An organic radical with 12 nuclei, in a field

An electron spin 1/2 has H = 200 Sᶻ + Σ A S·I (model values, MHz) with 1 × ¹⁴N (I = 1, A = 24), 6 × ¹H (I = 1/2, A = 15), 2 × ¹⁹F (I = 1/2, A = 10) and 3 × ¹H (I = 1/2, A = −12). Bound the lowest energy E at M = Sᶻ + Σ Iᶻ = −5, 0 and 3.

Bounds are rounded outwards (lower ones down, upper ones up), and the pieces' minima and the coefficients in Hψ/ψ are rounded down. Gains and percentages come from the printed bounds.

A star of bonds has no sign problem, so by Perron–Frobenius each group's total spin K is maximal in the lowest state, K = (1, 3, 1, 3/2). Give each a piece A S·K + βSᶻ − μm, with m = Sᶻ + Kᶻ. These sum to H − μM if Σβ = 200 + 3μ, and then E ≥ μM + the sum of their minima. Their lower Breit–Rabi levels are −A/4 − μm − ½√(A²(K+½)² + 2Aβm + β²), or AK/2 ± β/2 − μm in the stretched states m = ±(K+½). With μ = 0, β = (90, 73, 37, 0) gives E ≥ −59.750 − 61.975 − 24.659 − 9.000 = −155.384 at every M.

Barta's bound is E ≥ min Hψ/ψ for any ψ > 0, with the off-diagonal elements made negative. View a group as 2K qubits with n up, and take ψ = Π zⁿ. To the diagonal energy, flip-flops add −Σ|A|z(2K − n)/2 with the electron up, and −Σ|A|n/(2z) with it down.

M = −5. The basis state Sᶻ = −1/2, Kᶻ = (1, −3, −1, −3/2) gives E ≤ −(200 + 24×1 − 15×3 − 10×1 + 12×3/2)/2 = −93.5. With μ = −12.1 the minima are:
  A = 24, β = 76.7, at m = −1/2: −6 − 6.05 − ½√(36² − 1840.8 + 76.7²) ≥ −48.582
  A = 15, β = 106, at m = −5/2: −3.75 − 30.25 − ½√(52.5² − 7950 + 106²) ≥ −72.866
  A = 10, β = 5, at m = −3/2 (stretched): 5 − 2.5 − 18.15 ≥ −15.650
  A = −12, β = −24, at m = −2 (stretched): −9 + 12 − 24.2 ≥ −21.200
So E ≥ −48.582 − 72.866 − 15.650 − 21.200 + 60.5 = −97.798. With z = (4.45, 1.04, 0.516, 0.29), Hψ/ψ is at least:
  electron up, Σn = 1: −94.48 + 65.4n₁ + 15.3n₂ + 7.58n₃ − 4.26n₄, least at (0, 0, 0, 1): −98.74
  electron down, Σn = 2: −69.5 − 14.697n₁ − 14.712n₂ − 14.69n₃ − 14.69n₄, least at (0, 2, 0, 0): −98.924
So E ≥ −98.924 by Barta. Diagonalizing 14 states certifies [−96.4675, −96.4674], with ⟨Kᶻ⟩ ≈ (0.61, −2.67, −0.98, −1.49).

M = 0. The basis state Sᶻ = −1/2, Kᶻ = (1, 2, −1, −3/2) gives E ≤ −(200 + 24×1 + 15×2 − 10×1 + 12×3/2)/2 = −131. With μ = −6 the minima are:
  A = 24, β = 61, at m = 1/2: −6 + 3 − ½√(36² + 1464 + 61²) ≥ −43.253
  A = 15, β = 101, at m = 1/2: −3.75 + 3 − ½√(52.5² + 1515 + 101²) ≥ −60.901
  A = 10, β = 35, at m = −1/2: −2.5 − 3 − ½√(15² − 350 + 35²) ≥ −22.084
  A = −12, β = −15, at m = −2 (stretched): −9 + 7.5 − 12 ≥ −13.500
So E ≥ −43.253 − 60.901 − 22.084 − 13.500 = −139.738. With z = (3.5, 3.5, 1.1, 1), Hψ/ψ is at least:
  electron up, Σn = 6: −201 + 54n₁ + 33.75n₂ + 10.5n₃, least at (0, 1, 2, 3): −146.25
  electron down, Σn = 7: −69.5 − 15.429n₁ − 9.643n₂ − 9.546n₃, least at (2, 5, 0, 0): −148.573
So E ≥ −148.573 by Barta. Diagonalizing 70 states certifies [−135.092, −135.091], with ⟨Kᶻ⟩ ≈ (0.92, 1.86, −0.81, −1.49).

M = 3. The basis state Sᶻ = −1/2, Kᶻ = (1, 3, 1, −3/2) gives E ≤ −(200 + 24×1 + 15×3 + 10×1 + 12×3/2)/2 = −148.5. With μ = −1 the minima are:
  A = 24, β = 89.8, at m = 1/2: −6 + 0.5 − ½√(36² + 2155.2 + 89.8²) ≥ −59.155
  A = 15, β = 73.2, at m = 5/2: −3.75 + 2.5 − ½√(52.5² + 5490 + 73.2²) ≥ −59.570
  A = 10, β = 37.6, at m = 1/2: −2.5 + 0.5 − ½√(15² + 376 + 37.6²) ≥ −24.444
  A = −12, β = −3.6, at m = −1: 3 − 1 − ½√(24² − 86.4 + 3.6²) ≥ −9.209
So E ≥ −59.155 − 59.570 − 24.444 − 9.209 − 3 = −155.378. With z = (5.04, 8.66, 13.5, 1), Hψ/ψ is at least:
  electron up, Σn = 9: −594.16 + 72.48n₁ + 72.45n₂ + 72.5n₃, least at (0, 6, 0, 3): −159.46
  electron down, Σn = 10: −69.5 − 14.381n₁ − 8.367n₂ − 5.371n₃, least at (2, 6, 2, 0): −159.206
So E ≥ −159.46 by Barta. Diagonalizing 44 states certifies [−150.89770, −150.89769], with ⟨Kᶻ⟩ ≈ (0.99, 2.99, 1.00, −1.49).

Each bound's distance from the upper end of E's enclosure, relative to that end's gain below the basis state. The last two bounds optimize a log ψ that is quadratic in the n's:
M | gain | pieces | Barta | quadratic, lower | quadratic, upper
−5 | 2.9674 | 45% | 83% | −96.4675 (<0.01%) | −96.4674 (<0.01%)
0 | 4.091 | 114% | 330% | −135.46 (9.0%) | −135.074 (0.42%)
3 | 2.39769 | 187% | 357% | −150.89792 (<0.01%) | −150.89767 (<0.01%)